Beyond T2 with three-electron density matrices: the pentazolate ion (N₅⁻), (6e, 5o)

The model geometry is planar D5h, with these bond lengths in Å: N1–N2, N1–N5, N2–N3, N3–N4, N4–N5 1.31. H is the Coulomb Hamiltonian of 6 electrons in the 5 natural orbitals of a ¹A₁ CASSCF/def2-SVP solution, with 15 inner orbitals (9 a₁, 6 b₂) kept full. This finite model is defined by its integrals in double precision, and its lower bounds say nothing about the continuum.

Orbitals (C2v labels; main atomic weights):
1 (b₁): π(N–N); N 2p 100%
2 (a₂): π(N2–N3, N4–N5); N2/N5 2p 72%, N3/N4 2p 27%
3 (b₁): π(N–N); N3/N4 2p 52%, N1 2p 40%
4 (a₂): π*(N–N); N3/N4 2p 72%, N2/N5 2p 28%
5 (b₁): π*(N1–N2, N1–N5); N2/N5 2p 52%, N1 2p 40%

The determinant Φ with occupations |22200⟩ lies at −271.9581 hartree. E is H's lowest singlet eigenvalue, in millihartree (mEh) from there, and −E will be called the correlation energy. How much of the gap that the two-electron conditions leave do the four three-electron conditions close, and which of them matter?

Energy bounds are rounded outwards (lower ones down, upper ones up). The gaps and percentages that follow come from the printed numbers, and are rounded up where marked ≤.

⟨H⟩ is linear in the one- and two-electron density matrices (the moments), so its minimum under conditions that every state obeys is a lower bound, here certified in interval arithmetic. The minimizing moments are called the optimum. With annihilators a, occupations n = a†a and their total N, ⟨B†B⟩ ≥ 0 for any linear combination B of monomials aa (D), a†a† (Q) or a†a (G). For aaa (T1) or a†aa (T2), the three-electron terms cancel in ⟨B†B + BB†⟩ ≥ 0. The moments are spin-invariant, and obey the sum rules ⟨X(N − 6)⟩ = ⟨XS_z⟩ = 0 for X = 1 or a†a.

Full CI (28 ¹A₁ functions) gives a state Ψ with the leading weights |22200⟩ 0.926, |11211⟩ 0.012, |21111⟩ 0.0095, |20220⟩ 0.0086, |20202⟩ 0.0086, |22020⟩ 0.0086. Ψ proves E ≤ −68.5609 and is numerically exact, so a lower bound's gap to that is its own slack. With two-electron moments alone:
conditions | E ≥ | gap | gap over −E | seconds
DQG | −74.48 | 5.9191 | 8.6% | 0.07
DQG+T1 | −69.520 | 0.9591 | 1.4% | 0.1
DQG+T1+T2 | −68.6405 | 0.0796 | 0.12% | 0.3

T1 and T2 each ask only that a sum of two squares be positive. With three-electron moments as further unknowns, each square can be held positive alone: ⟨B†B⟩ ≥ 0 for B of type aaa (D3) and a†a†a† (Q3), which add up to T1, and a†aa (E3) and a†a†a (F3), which add up to T2. The sum rules, now also with X = a†a†aa, tie the 20 electron triples to the 15 pairs. The unknowns grow from 106 to 557, and the new conditions are matrices of these sizes, by spatial symmetry.
operators | a₂ | b₁
D3, Q3, spin 1/2 | 20 | 20
D3, Q3, spin 3/2 | 6 | 4
E3, F3, spin 1/2 | 62 | 63
E3, F3, spin 3/2 | 26 | 24

Each line below adds some of them to DQG+T1+T2. An eigenvalue is the least value of a condition's mean square over B with coefficients of norm 1, and the last column has those below −10⁻⁵ of the conditions left out, at the optimum found. That optimum is uncertified. Its three-electron moments do not enter ⟨H⟩ and need not be unique, so one violated inequality can sometimes be mended at no cost, even where the whole condition cannot.
added | E ≥ | gap over −E | share of the DQG+T1+T2 gap closed | seconds | eigenvalues
D3 and Q3 | −68.5610 | ≤ 0.00015% | 99.9% | 0.7 | –
E3 | −68.5643 | 0.0050% | 96% | 1 | Q3 −0.00002, F3 −0.00003
F3 | −68.5610 | ≤ 0.00015% | 99.9% | 0.9 | –
E3 and F3 | −68.5610 | ≤ 0.00015% | 99.9% | 1.0 | –
all four | −68.5610 | ≤ 0.00015% | 99.9% | 1.2 | –

With E3, the optimum violates F3, for example on orbitals 1 [π(N–N)], 2 [π(N2–N3, N4–N5)], 3 [π(N–N)], 4 [π*(N–N)] and 5 [π*(N1–N2, N1–N5)]. Take B₁ = a†₅↑a†₅↓a₂↓, B₂ = a†₄↑a†₄↓a₂↓, B₃ = a†₁↓a†₃↑a₂↓ and B₄ = a†₁↑a†₃↓a₂↓.
rounded mean of | Ψ | optimum
B₁†B₁ = n₂↓(1−n₅↑)(1−n₅↓) = n₂↓ − n₂↓n₅↑ − n₂↓n₅↓ + n₂↓n₅↑n₅↓ | 0.943244 | 0.943245
B₂†B₂ = n₂↓(1−n₄↑)(1−n₄↓) | 0.943244 | 0.943245
B₃†B₃ = (1−n₁↓)n₂↓(1−n₃↑) | 0.006152 | 0.006143
B₄†B₄ = (1−n₁↑)n₂↓(1−n₃↓) | 0.006153 | 0.006142
B₁†B₂ = n₂↓a†₄↑a†₄↓a₅↓a₅↑ | 0.005037 | 0.005059
B₁†B₃ = n₂↓a†₁↓a†₃↑a₅↓a₅↑ | −0.053296 | −0.053263
B₁†B₄ = n₂↓a†₁↑a†₃↓a₅↓a₅↑ | 0.053296 | 0.053264
B₂†B₃ = n₂↓a†₁↓a†₃↑a₄↓a₄↑ | 0.053296 | 0.053263
B₂†B₄ = n₂↓a†₁↑a†₃↓a₄↓a₄↑ | −0.053296 | −0.053264
B₃†B₄ = n₂↓a†₁↑a†₃↓a₃↑a₁↓ | −0.005961 | −0.005946
For B = 4B₁ − 4B₂ + 35B₃ − 35B₄, the last column gives ⟨B†B⟩ = 16×0.943245 + 16×0.943245 + 1225×0.006143 + 1225×0.006142 − 32×0.005059 − 280×0.053263 − 280×0.053264 − 280×0.053263 − 280×0.053264 + 2450×0.005946 = −0.016343, against 0.009179 in Ψ. T2 lets this pass, because the optimum's ⟨BB†⟩ is about 56, which makes up for it. Imposing this 4×4 block alone gains next to nothing.

The optima can be compared with Ψ. In this selection, n with no arrow counts both spins, and S is an orbital's spin.
rounded mean of | Ψ | all four | DQG+T1+T2 | DQG
n₁ | 1.966 | 1.966 | 1.966 | 1.960
n₂, n₃ | 1.942 | 1.942 | 1.942 | 1.930
n₄, n₅ | 0.075 | 0.075 | 0.075 | 0.090
a†₄↑a†₄↓a₂↓a₂↑ | −0.093 | −0.093 | −0.092 | −0.106
a†₄↑a†₄↓a₁↓a₁↑ | −0.049 | −0.049 | −0.050 | −0.039
a†₃↑a†₃↓a₂↓a₂↑ | 0.017 | 0.017 | 0.017 | 0.022
S₁·S₂ | −0.009 | −0.009 | −0.009 | −0.009
S₄·S₅ | −0.007 | −0.007 | −0.007 | −0.004

So −68.5610 ≤ E ≤ −68.5609. The three-electron conditions close the gap to 0.0001 mEh, for 4.0 times the run time.